The ground-state spin of Mn₁₅ as a tube of 3 stacked pentagons

Sites 1…5, 11…15 are Mn²⁺ (s = 5/2); sites 6…10 are Mn³⁺ (s = 2). H = Σ J Sᵢ·Sⱼ over 25 bonds (model values, cm⁻¹):
J = 6 on 1–2, 1–5, 2–3, 3–4, 4–5, 11–12, 11–15, 12–13, 13–14, 14–15
J = 4 on 6–7, 6–10, 7–8, 8–9, 9–10
J = −4 on 1–6, 2–7, 3–8, 4–9, 5–10, 6–11, 7–12, 8–13, 9–14, 10–15
Without diagonalizing, which total spin from 0 to 35 has the least energy E(S)? M is the total Sᶻ.

Bounds, including those in the coupled state's steps, are rounded outwards (lower ones down, upper ones up) unless marked “about”. Differences and the percentage come from the printed bounds.

Lieb–Mattis fails on the loop 1–2–3–4–5–1, with its 5 antiferromagnetic bonds. A best collinear state turns 2, 4, 7, 9, 12, 14 down and frustrates 1–5, 6–10, 11–15, for an energy −655 + 2×91 = −473 and |M| = 7.

S(A) sums the spins on the sites A, and a ⊗ b → c gives the sizes of two spins and of their sum. In a coupled state Sᵢ acts as gᵢS(A) (projection theorem), with g = 1 at first. Joining A to B adds the energy K times the product S(A)·S(B), where K = Σ J gᵢgⱼ over the bonds between them:
  Align S(1,6,11) to 7: g = 2/7 for s = 2 and 5/14 for s = 5/2, inner bonds −2×4×5 = −40.
  Align S(2,7,12) to 7: g = 2/7 for s = 2 and 5/14 for s = 5/2, inner bonds −2×4×5 = −40.
  Align S(3,5,8,10,15) to 23/2: g = 4/23 for s = 2 and 5/23 for s = 5/2, inner bonds −3×4×5 = −60.
  Align S(9,14) to 9/2: g = 4/9 for s = 2 and 5/9 for s = 5/2, inner bonds −4×5 = −20.
  S(1,6,11) with S(2,7,12), 7 ⊗ 7 → 7: product (56 − 56 − 56)/2 = −28, K = 2×6×(5/14)×(5/14) + 4×(2/7)×(2/7) = 13/7, energy −52; g scales by 1/2 and 1/2.
  S(1,2,6,7,11,12) with S(9,14), 7 ⊗ 9/2 → 23/2: product (143.75 − 56 − 24.75)/2 = 31.5, K = 0, energy 0; g scales by (56 + 31.5)/143.75 = 14/23 and 9/23.
  S(1,2,6,7,9,11,12,14) with S₁₃, 23/2 ⊗ 5/2 → 9: product (90 − 143.75 − 8.75)/2 = −31.25, K = 6×(5/46) + 6×(5/23) = 45/23, energy −5625/92; g scales by (143.75 − 31.25)/90 = 5/4 and −1/4.
  S(1,2,6,7,9,11,12,13,14) with S₄, 9 ⊗ 5/2 → 23/2: product (143.75 − 90 − 8.75)/2 = 22.5, K = −4×(5/23) = −20/23, energy −450/23; g scales by (90 + 22.5)/143.75 = 18/23 and 5/23.
  S(1,2,4,6,7,9,11,12,13,14) with S(3,5,8,10,15), 23/2 ⊗ 23/2 → 0: product (0 − 143.75 − 143.75)/2 = −143.75, K = 3×6×(225/2116)×(5/23) + 2×6×(5/23)×(5/23) + 2×4×(45/529)×(4/23) + 2×4×(90/529)×(4/23) − 4×(−9/46)×(4/23) + 6×(225/1058)×(5/23) > 1.7517465, energy < −251.8135.
So min E ≤ −2×40 − 60 − 20 − 52 − 5625/92 − 450/23 − 251.8135 < −544.52, with S = 0. A matrix-product state certifies E(0) ≤ −623.56. Any sector with a lower bound above that is out.

Split H − 24M into solvable pieces, whose minima add up to a lower bound. M′ is a piece's own M:
  6 S₁·S₂ − 12M′ is least at 5/2 ⊗ 5/2 → 1: 6×(−7.75) − 12×1 = −58.5; likewise S₁·S₅, S₂·S₃, S₃·S₄, S₄·S₅, S₁₁·S₁₂, S₁₁·S₁₅, S₁₂·S₁₃, S₁₃·S₁₄ and S₁₄·S₁₅
  −4 S₁·S₆ is least at 5/2 ⊗ 2 → 9/2: 4×(−5) = −20; likewise S₂·S₇, S₃·S₈, S₄·S₉, S₅·S₁₀, S₆·S₁₁, S₇·S₁₂, S₈·S₁₃, S₉·S₁₄ and S₁₀·S₁₅
  4 S₆·S₇ − 12M′ is least at 2 ⊗ 2 → 2: 4×(−3) − 12×2 = −36; likewise S₆·S₁₀, S₇·S₈, S₈·S₉ and S₉·S₁₀
The pieces' fields total 2×12 = 24 on every site. The sum is −10×58.5 − 10×20 − 5×36 = −965, so at M = S, E(S) ≥ −965 + 24S. That reaches −623.56 at S ≈ 14.23, and excludes S ≥ 15.

A moment bound minimizes ⟨H⟩ requiring only ⟨O†O⟩ ≥ 0 for spin polynomials O of a given degree (at degree 3, scalars and vectors on connected sites), and that S² acts as S(S+1) in the moments used. Optimality adds two facts about a sector's lowest state: ⟨[H, Sᵢ·Sⱼ×Sₖ]⟩ = 0, and ⟨[O, [H, O]]⟩ ≥ 0 for O = Σ c Sᵢ·Sⱼ. Certified bounds on E(S) (costs are for S = 0), with a dash where one wasn't run:
S | multiplets | degree 1 (10 moments, <0.1 s) ≥ | degree 2 (339, 0.3 s) ≥ | + optimality (339, 0.7 s) ≥ | + degree 3 (1641, 6 s) ≥ | trial ≤
0 | 1.4×10⁸ | −811.65 | −629.48 | −628.39 | −624.32 | −623.56
1 | 4.2×10⁸ | −810.37 | −628.22 | −627.16 | −623.01 | −621.79
2 | 6.7×10⁸ | −807.81 | −625.66 | −624.60 | −620.38 | –
3 | 8.8×10⁸ | −803.96 | −621.78 | – | – | –
4 | 1.0×10⁹ | −798.84 | −616.57 | – | – | –
5 | 1.1×10⁹ | −792.43 | −610.05 | – | – | –
6 | 1.1×10⁹ | −784.74 | −602.21 | – | – | –
7 | 1.1×10⁹ | −775.76 | −593.05 | – | – | –
8 | 1.0×10⁹ | −765.50 | −582.56 | – | – | –
9 | 9.3×10⁸ | −753.95 | −570.75 | – | – | –
10 | 8.1×10⁸ | −741.11 | −557.61 | – | – | –
11 | 6.7×10⁸ | −726.97 | −543.12 | – | – | –
12 | 5.4×10⁸ | −711.55 | −527.26 | – | – | –
13 | 4.2×10⁸ | −694.82 | −510.01 | – | – | –
14 | 3.2×10⁸ | −676.80 | −491.33 | – | – | –
The spins not listed are already excluded.

Degree 1 removes none; degree 2 removes S = 3 to 14; optimality removes none; degree 3 removes S = 1 and 2. E(0) is enclosed to 0.76 cm⁻¹ (0.12% of 623.56). So the ground state has S = 0, and not the collinear 7. The lowest level of another spin lies between −623.01 + 623.56 = 0.55 and −621.79 + 624.32 = 2.53 cm⁻¹ higher. In H − hM, no higher spin crosses before h = 0.55 cm⁻¹, about 0.59 T at g = 2 (0.9337 cm⁻¹ per tesla).

Uncertified, symmetrized ⟨Sᵢ·Sⱼ⟩ at S = 0 in the last relaxation (trial state in brackets), for one bond of each symmetry class: −5.99 (−5.97) on 1–2, 4.73 (4.74) on 1–6, −3.78 (−3.77) on 6–7.